Free energy of a three-colour plaquette model on the square lattice

Each site of the infinite square lattice has one of the colours a, b, c. Counting the distinct colours in it, each 2×2 block has Boltzmann weight 1 with one colour; 2 with two colours or three colours. Bound κ = lim Z^(1/N), where Z sums these weights on a rectangle of N sites with free boundaries. The free energy per site is −kT ln κ.

Bounds are rounded outwards (lower ones down, upper ones up). Gaps and percentages come from the printed numbers.

Let λₙ and μₙ be the growth factors of Z per row on an open strip and on a cylinder, with rows of n sites. Building Z column by column instead uses a matrix S that is symmetric, because the weights are mirror symmetric. Rayleigh's principle for S, with half of a strip as trial vector, gives κ^(n−m) ≥ λₙ/λₘ for odd m < n, and tr Sⁿ gives κⁿ ≤ μₙ for even n (Calkin–Wilf).

Each growth factor is the top eigenvalue of a transfer matrix T. Rows equivalent under spatial symmetry or any permutation of the states form one class, as do those joined by a slash, which continue alike. Entry (i, j) sums the weights of all rows of class j that can follow one of class i.

Strip of 1, on a alone: λ₁ = 3.
Strip of 2, on aa, ab: T = [5 12; 6 12], so λ₂ = (17 + √337)/2 ≈ 17.679.
Cylinder of 2, joined both ways round, on aa, ab: T = [9 24; 12 24], so μ₂ = (33 + 9√17)/2 ≈ 35.054.
Strip of 3, on aaa, aab, aba/abc: T = [9 40 48; 10 44 48; 12 48 48] has the characteristic factor x³ − 101x² − 340x + 192, so λ₃ ≈ 104.24.
Cylinder of 3, on aaa, aab, abc: T = [17 120 48; 20 136 48; 24 144 48] has the characteristic factor x³ − 201x² − 808x + 1920, so μ₃ ≈ 204.90.
Strip of 4, on aaaa, aaab, aaba/aabc, aabb, abab/abac/abca, abba/abbc: T = [17 72 160 32 192 80; 18 76 176 40 192 80; 20 88 176 40 192 96; 16 80 160 34 192 96; 24 96 192 48 192 96; 20 80 192 48 192 80] maps (18, 19, 20, 19, 21, 20) to (11114, 11680, 12264, 11606, 12960, 12264), so 11606/19 ≤ λ₄ ≤ 11114/18. Numerically, λ₄ ≈ 614.67.
Cylinder of 4, on aaaa, aaab, aabb, aabc, abab/abac: T = [33 288 128 320 288; 36 328 160 352 288; 32 320 164 352 288; 40 352 176 368 288; 48 384 192 384 288] maps (32, 35, 35, 37, 39) to (38688, 42488, 42220, 44608, 47136), so 44608/37 ≤ μ₄ ≤ 42488/35. Numerically, μ₄ ≈ 1208.9.

Each eigenvalue lies between a Rayleigh quotient and the largest ratio (Tv)ᵢ/vᵢ of a positive vector (Collatz–Wielandt), and what follows uses those enclosures unrounded, or the exact values. The table takes the best m, and gives the least gap so far in ln κ over the estimated entropy, Δ ≈ 1.09 per site.
n | m | κ ≥ | κ ≤ | gap/Δ | time
2 | 1 | 5.8929 | 5.9207 | 0.43% | <0.01 s
3 | 1 | 5.8947 | – | 0.40% | <0.01 s
4 | 3 | 5.896434 | 5.896496 | 0.00096% | <0.01 s
5 | 3 | 5.896436 | – | 0.00093% | <0.01 s
6 | 5 | 5.89643884 | 5.89643907 | 3.6×10⁻⁶% | 0.01 s
7 | 5 | 5.89643884 | – | 3.6×10⁻⁶% | 0.01 s
8 | 7 | 5.8964388517 | 5.8964388528 | 1.7×10⁻⁸% | 0.1 s

Parity matters here: λ₃/λ₂ = 5.89656 exceeds κ and μ₃^(1/3) = 5.8954 is below κ. In ln κ, the row n = 4 lies 7.5×10⁻⁵% of Δ below the best lower bound and 0.00089% above the best upper one, whereas the naive λ₄^(1/4) = 4.979 lies 16% below the lower.

Altogether 1.77434858422 ≤ ln κ ≤ 1.77434858442. Averaging each interaction independently, like Pauling, gives κ ≈ 3 × 53/27 = 5.8889, whose logarithm lies 0.12% of Δ below the lower bound.